Anticommuting sets for the Majorana–Hubbard model on a graph of eight sites and nine bonds

The γᵢ are Hermitian, with γᵢγⱼ + γⱼγᵢ = 2δᵢⱼ, and act on 16 states, of both fermion parities. A string is a Hermitian product such as iγ₁γ₂, and squares to 1. Enclose the lowest eigenvalue E₀ of
  (a) H = iγ₁γ₂ + iγ₁γ₃ + iγ₂γ₄ + iγ₃γ₄ + iγ₄γ₅ + iγ₅γ₆ + iγ₅γ₇ + iγ₆γ₈ + iγ₇γ₈ + γ₁γ₂γ₃γ₄ + γ₅γ₆γ₇γ₈
  (b) H = −2iγ₁γ₂ − 2iγ₁γ₃ + iγ₂γ₄ + iγ₃γ₄ + iγ₄γ₅ + iγ₅γ₆ + iγ₅γ₇ + iγ₆γ₈ + iγ₇γ₈ + 3γ₁γ₂γ₃γ₄ − γ₅γ₆γ₇γ₈

Bounds are rounded outwards (lower ones down, upper ones up). Percentages come from the rounded numbers as printed.

(a) Giving each term its own lowest eigenvalue, E₀ ≥ −11. These terms anticommute:
  iγ₁γ₂ with iγ₁γ₃, iγ₂γ₄
  iγ₁γ₃ with iγ₃γ₄
  iγ₂γ₄ with iγ₃γ₄, iγ₄γ₅
  iγ₃γ₄ with iγ₄γ₅
  iγ₄γ₅ with iγ₅γ₆, iγ₅γ₇, γ₁γ₂γ₃γ₄, γ₅γ₆γ₇γ₈
  iγ₅γ₆ with iγ₅γ₇, iγ₆γ₈
  iγ₅γ₇ with iγ₇γ₈
  iγ₆γ₈ with iγ₇γ₈
A sum Σ aP of mutually anticommuting strings squares to Σ a², so it is at least −√(Σ a²). Splitting the terms into such groups,
  iγ₁γ₂ + iγ₁γ₃ ≥ −√(1 + 1) = −√2
  iγ₂γ₄ + iγ₃γ₄ ≥ −√(1 + 1) = −√2
  iγ₄γ₅ + iγ₅γ₆ + iγ₅γ₇ ≥ −√(1 + 1 + 1) = −√3
  iγ₆γ₈ + iγ₇γ₈ ≥ −√(1 + 1) = −√2
  γ₁γ₂γ₃γ₄ + γ₅γ₆γ₇γ₈ ≥ −2 (term by term)
and E₀ ≥ −2 − 3√2 − √3 ≥ −7.9747.

Putting a = ⟨P⟩ gives Σ⟨P⟩² ≤ 1 on any such set. These inequalities can be added with weights, even where the sets overlap. The weighted sets
  3 × {iγ₁γ₂, iγ₁γ₃}
  3 × {iγ₂γ₄, iγ₃γ₄, iγ₄γ₅}
  2 × {iγ₄γ₅, γ₁γ₂γ₃γ₄}
  3 × {iγ₄γ₅, iγ₅γ₆, iγ₅γ₇}
  3 × {iγ₆γ₈, iγ₇γ₈}
  2 × {iγ₄γ₅, γ₅γ₆γ₇γ₈}
add up to 3⟨iγ₁γ₂⟩² + 3⟨iγ₁γ₃⟩² + 3⟨iγ₂γ₄⟩² + 3⟨iγ₃γ₄⟩² + 10⟨iγ₄γ₅⟩² + 3⟨iγ₅γ₆⟩² + 3⟨iγ₅γ₇⟩² + 3⟨iγ₆γ₈⟩² + 3⟨iγ₇γ₈⟩² + 2⟨γ₁γ₂γ₃γ₄⟩² + 2⟨γ₅γ₆γ₇γ₈⟩² ≤ 16. By Cauchy–Schwarz, with each squared coupling divided by its coefficient in that sum,
  ⟨H⟩² ≤ 16·(1/3 + 1/3 + 1/3 + 1/3 + 1/10 + 1/3 + 1/3 + 1/3 + 1/3 + 1/2 + 1/2) = 904/15,
so E₀ ≥ −7.7632.

For an upper bound, start from the state with iγ₁γ₂ = iγ₃γ₄ = iγ₅γ₆ = iγ₇γ₈ = −1. With c = cos θ and s = sin θ, U = exp(iθG/2) has U†PU = cP + i·sPG if P anticommutes with G. Apply U for
  G = iγ₄γ₆, c₁ = 24/25, s₁ = 7/25
Only products of the fixed strings have nonzero means in the starting state, so ⟨iγ₁γ₂⟩ = ⟨iγ₇γ₈⟩ = −1, ⟨iγ₁γ₃⟩ = ⟨iγ₂γ₄⟩ = ⟨iγ₅γ₇⟩ = ⟨iγ₆γ₈⟩ = 0, ⟨iγ₃γ₄⟩ = ⟨iγ₅γ₆⟩ = ⟨γ₁γ₂γ₃γ₄⟩ = ⟨γ₅γ₆γ₇γ₈⟩ = −c₁ = −24/25, ⟨iγ₄γ₅⟩ = −s₁ = −7/25. This gives ⟨H⟩ = −1 − 24/25 − 7/25 − 24/25 − 1 − 24/25 − 24/25 = −6.12.

Hence −7.7632 ≤ E₀ ≤ −6.12, a gap of 27% of the trial energy's depth below the spectrum's mean (at 0). Numerically (uncertified) E₀ ≈ −6.1432, so the lower bound has 99% of the slack. In the numerical ground state the sets have Σ⟨P⟩² ≈ 0.99, 0.99, 0.99, 0.99, 0.99, 0.99. Equality in the bound would need, among other things, ⟨iγ₂γ₄⟩ ≈ −0.69, ⟨iγ₅γ₇⟩ ≈ −0.69 and ⟨iγ₁γ₃⟩ ≈ −0.69, where that state has 0.01, 0.01 and −0.03.

(b) Term by term, E₀ ≥ −15. Grouping the terms,
  −2iγ₁γ₂ − 2iγ₁γ₃ ≥ −√(4 + 4) = −2√2
  iγ₂γ₄ + iγ₃γ₄ ≥ −√(1 + 1) = −√2
  3γ₁γ₂γ₃γ₄ + iγ₄γ₅ ≥ −√(9 + 1) = −√10
  iγ₅γ₆ + iγ₅γ₇ ≥ −√(1 + 1) = −√2
  iγ₆γ₈ + iγ₇γ₈ ≥ −√(1 + 1) = −√2
  −γ₅γ₆γ₇γ₈ ≥ −1
and E₀ ≥ −1 − 5√2 − √10 ≥ −11.2334.

The weighted sets
  6 × {iγ₁γ₂, iγ₁γ₃}
  3 × {iγ₂γ₄, iγ₃γ₄, iγ₄γ₅}
  6 × {iγ₄γ₅, γ₁γ₂γ₃γ₄}
  3 × {iγ₄γ₅, iγ₅γ₆, iγ₅γ₇}
  3 × {iγ₆γ₈, iγ₇γ₈}
  2 × {iγ₄γ₅, γ₅γ₆γ₇γ₈}
add up to 6⟨iγ₁γ₂⟩² + 6⟨iγ₁γ₃⟩² + 3⟨iγ₂γ₄⟩² + 3⟨iγ₃γ₄⟩² + 14⟨iγ₄γ₅⟩² + 3⟨iγ₅γ₆⟩² + 3⟨iγ₅γ₇⟩² + 3⟨iγ₆γ₈⟩² + 3⟨iγ₇γ₈⟩² + 6⟨γ₁γ₂γ₃γ₄⟩² + 2⟨γ₅γ₆γ₇γ₈⟩² ≤ 23. By Cauchy–Schwarz,
  ⟨H⟩² ≤ 23·(4/6 + 4/6 + 1/3 + 1/3 + 1/14 + 1/3 + 1/3 + 1/3 + 1/3 + 9/6 + 1/2) = 5221/42,
so E₀ ≥ −11.1495.

For an upper bound, start from the state with iγ₁γ₃ = 1, iγ₂γ₄ = iγ₅γ₇ = iγ₆γ₈ = −1. Apply U for
  G = iγ₁γ₄, c₁ = 24/25, s₁ = −7/25
Then ⟨iγ₁γ₂⟩ = ⟨iγ₃γ₄⟩ = −s₁ = 7/25, ⟨iγ₁γ₃⟩ = c₁ = 24/25, ⟨iγ₂γ₄⟩ = −c₁ = −24/25, ⟨iγ₄γ₅⟩ = ⟨iγ₅γ₆⟩ = ⟨iγ₇γ₈⟩ = 0, ⟨iγ₅γ₇⟩ = ⟨iγ₆γ₈⟩ = ⟨γ₁γ₂γ₃γ₄⟩ = −1, ⟨γ₅γ₆γ₇γ₈⟩ = 1. This gives ⟨H⟩ = −2·(7/25) − 2·(24/25) − 24/25 + 7/25 − 1 − 1 + 3·(−1) − 1 = −9.16.

Hence −11.1495 ≤ E₀ ≤ −9.16, a gap of 22% of the trial energy's depth below the spectrum's mean (at 0). Numerically E₀ ≈ −9.2573, so the lower bound has 95% of the slack. In the ground state the sets have Σ⟨P⟩² ≈ 1.00, 1.00, 1.00, 1.00, 1.00, 1.00. Equality in the bound would need, among other things, ⟨iγ₃γ₄⟩ ≈ −0.69, ⟨iγ₁γ₂⟩ ≈ 0.69 and ⟨iγ₅γ₆⟩ ≈ −0.69, where that state has 0.31, 0.32 and 0.01.